Grand potential of free fermions on a two-dimensional net with coordination 2, 3 and 5 at T = 1/4

The infinite net has sites A to E in each cell (r₁,r₂). The bonds are A–A(0,1), A–C(−1,0), A–E, A–E(0,−1), B–B(0,1), B–C, C–D, D–E, E–E(0,1) and their translates, where a bare letter means cell 0. Spinless fermions hop with the one-particle matrix h, whose elements are −1 on every bond, with site energies −1 on A, B, C, E and 1 on D measured from the chemical potential. With Boltzmann's constant 1, bound W = −3/10 − T ln 2 − Ω, where Ω is the grand potential per site.

Bounds are rounded outwards (lower ones down, upper ones up), and the gaps between them come from the printed numbers.

Over h's eigenvalues ε, Ω = ⟨ε⟩/2 − T⟨ln 2cosh(ε/2T)⟩. So W is the mean of g(x) = (1/4) ln cosh(2√x) over the spectrum of x = h². As a sum of T ln(1 + x/ν²) over Matsubara frequencies ν, g has derivatives of alternating sign. The absolute entries of h map the site weights (2, 1, 1, 1, 2) to (11, 4, 5, 4, 11), at most 11/2 times as much, so x ≤ 121/4.

Summing the squares in a row of hᵏ gives the diagonal of h²ᵏ.
At A, h²: 6×1² = 6; h⁴: 6² + 2×4² + 2×3² + 3×2² + 8×1² = 106; h⁶: 22² + 2×20² + 2×17² + 3×10² + 2×6² + 2×4² + 5×3² + 4×2² + 10×1² = 2337.
At B, h²: 4×1² = 4; h⁴: 4² + 3×2² + 6×1² = 34; h⁶: 10² + 3×8² + 5×3² + 2×2² + 10×1² = 355.
At C, h²: 4×1² = 4; h⁴: 4² + 2×2² + 7×1² = 31; h⁶: 10² + 2×8² + 3×5² + 2×4² + 2×3² + 4×2² + 11×1² = 380.
At D, h²: 3×1² = 3; h⁴: 3² + 6×1² = 15; h⁶: 7² + 5² + 3×3² + 4×2² + 14×1² = 131.
At E, h²: 6×1² = 6; h⁴: 6² + 2×4² + 2×3² + 2×2² + 7×1² = 101; h⁶: 3×20² + 2×17² + 2×10² + 7² + 2×6² + 2×5² + 2×3² + 4×2² + 13×1² = 2196.

For k = 0, 1, …, the moments mₖ = ⟨xᵏ⟩ begin 1, 23/5, 287/5, 5399/5, 24019, 2866253/5, 70803347/5, 1783656947/5. The means of (121/4 − x)xᵏ begin 513/20, 327/4, 13131/20, 172899/20, 3066483/20, 12720645/4.

A Gauss, Radau or Lobatto rule replaces the spectrum by a few weighted nodes with the same moments up to order K, fixing none, one or both ends of x's range as nodes. The others are the roots of a polynomial that is orthogonal under the weight which vanishes at those ends. The rule integrates a Hermite interpolant of g, whose remainder has one sign, so rules with a node at 0 give lower bounds and the others upper bounds.
K = 1: Lobatto gives (513/605) g(0) + (92/605) g(121/4), so W ≥ 0.391.
   Gauss gives g(23/5), so W ≤ 0.900.
K = 2: Radau gives (906/1435) g(0) + (529/1435) g(287/23), so W ≥ 0.587.
   Radau gives 0.9478 g(545/171) + 0.05221 g(121/4) ≈ 0.682 + 0.135, so W ≤ 0.817.
K = 3: Lobatto gives 0.5114 g(0) + 0.45813 g(4377/545) + 0.030436 g(121/4) ≈ 0 + 0.570 + 0.078, so W ≥ 0.648.
   Gauss, from the roots of 151x² − 3399x + 6968, gives 0.8708 g(2.281) + 0.1292 g(20.23) ≈ 0.5072 + 0.2682, so W ≤ 0.776.
K = 4: Radau, from the roots of 871x² − 25264x + 110793, gives 0.4023 g(0) + 0.5219 g(5.385) + 0.07575 g(23.62) ≈ 0 + 0.515 + 0.171, so W ≥ 0.686.
   Radau, from the roots of 225721x² − 3734889x + 6125928, gives 0.8088 g(1.846) + 0.1721 g(14.70) + 0.01908 g(121/4) ≈ 0.4102 + 0.3001 + 0.0492, so W ≤ 0.760.
K = 5: Lobatto, from the roots of x² − 24.879x + 94.062, gives 0.3639 g(0) + 0.5377 g(4.650) + 0.08753 g(20.23) + 0.01088 g(121/4) ≈ 0 + 0.4866 + 0.1817 + 0.0280, so W ≥ 0.696.
   Gauss, from the roots of 3496x³ − 122003x² + 908379x − 950552, gives 0.67898 g(1.248) + 0.26256 g(8.748) + 0.058459 g(24.90) ≈ 0.264 + 0.343 + 0.136, so W ≤ 0.743.

Gaps are relative to the last row's midpoint, W ≈ 0.719, and some odd K are skipped.
K | W ≥ | W ≤ | gap/W
6 | 0.706 | 0.737 | 4.3%
7 | 0.710 | 0.729 | 2.6%
8 | 0.713 | 0.727 | 1.9%
10 | 0.7163 | 0.7221 | 0.81%
12 | 0.7177 | 0.7205 | 0.39%
14 | 0.7183 | 0.7197 | 0.19%
16 | 0.71870 | 0.71935 | 0.090%
18 | 0.71885 | 0.71917 | 0.045%
20 | 0.71891 | 0.71908 | 0.024%
These rules and 20 exact moments took 0.3 s. The high-temperature series begins 23/10 − 287/15 + 86384/225 − 3266584/315 ≈ −10003, with growing terms. At K = 8, knowing only x ≤ 121/2 gives W ≤ 0.728, and having no ceiling W ≤ 0.729, which multiply the gap by 1.1 and 1.1.

Now reverse the hopping's sign on the bond A–E and its translates.
At A, h²: 6×1² = 6; h⁴: 6² + 3×2² + 10×1² = 58; h⁶: 2×11² + 2×10² + 2×8² + 3×3² + 8×2² + 12×1² = 641.
At B, h²: 4×1² = 4; h⁴: 4² + 3×2² + 6×1² = 34; h⁶: 10² + 3×8² + 5×3² + 2×2² + 10×1² = 355.
At C, h²: 4×1² = 4; h⁴: 4² + 2×2² + 7×1² = 31; h⁶: 10² + 2×8² + 5² + 2×3² + 6×2² + 13×1² = 308.
At D, h²: 3×1² = 3; h⁴: 3² + 6×1² = 15; h⁶: 7² + 5² + 3² + 2×2² + 16×1² = 107.
At E, h²: 6×1² = 6; h⁴: 6² + 2×2² + 9×1² = 53; h⁶: 2×11² + 3×8² + 7² + 2×3² + 4×2² + 15×1² = 532.
The moments become 1, 23/5, 191/5, 1943/5, 21919/5, 263133/5, …, first differing at m₂. With the same K for both models, it takes K = 5 to prove that this lowers Ω, by W ≥ 0.760 against the old bound, W ≤ 0.743.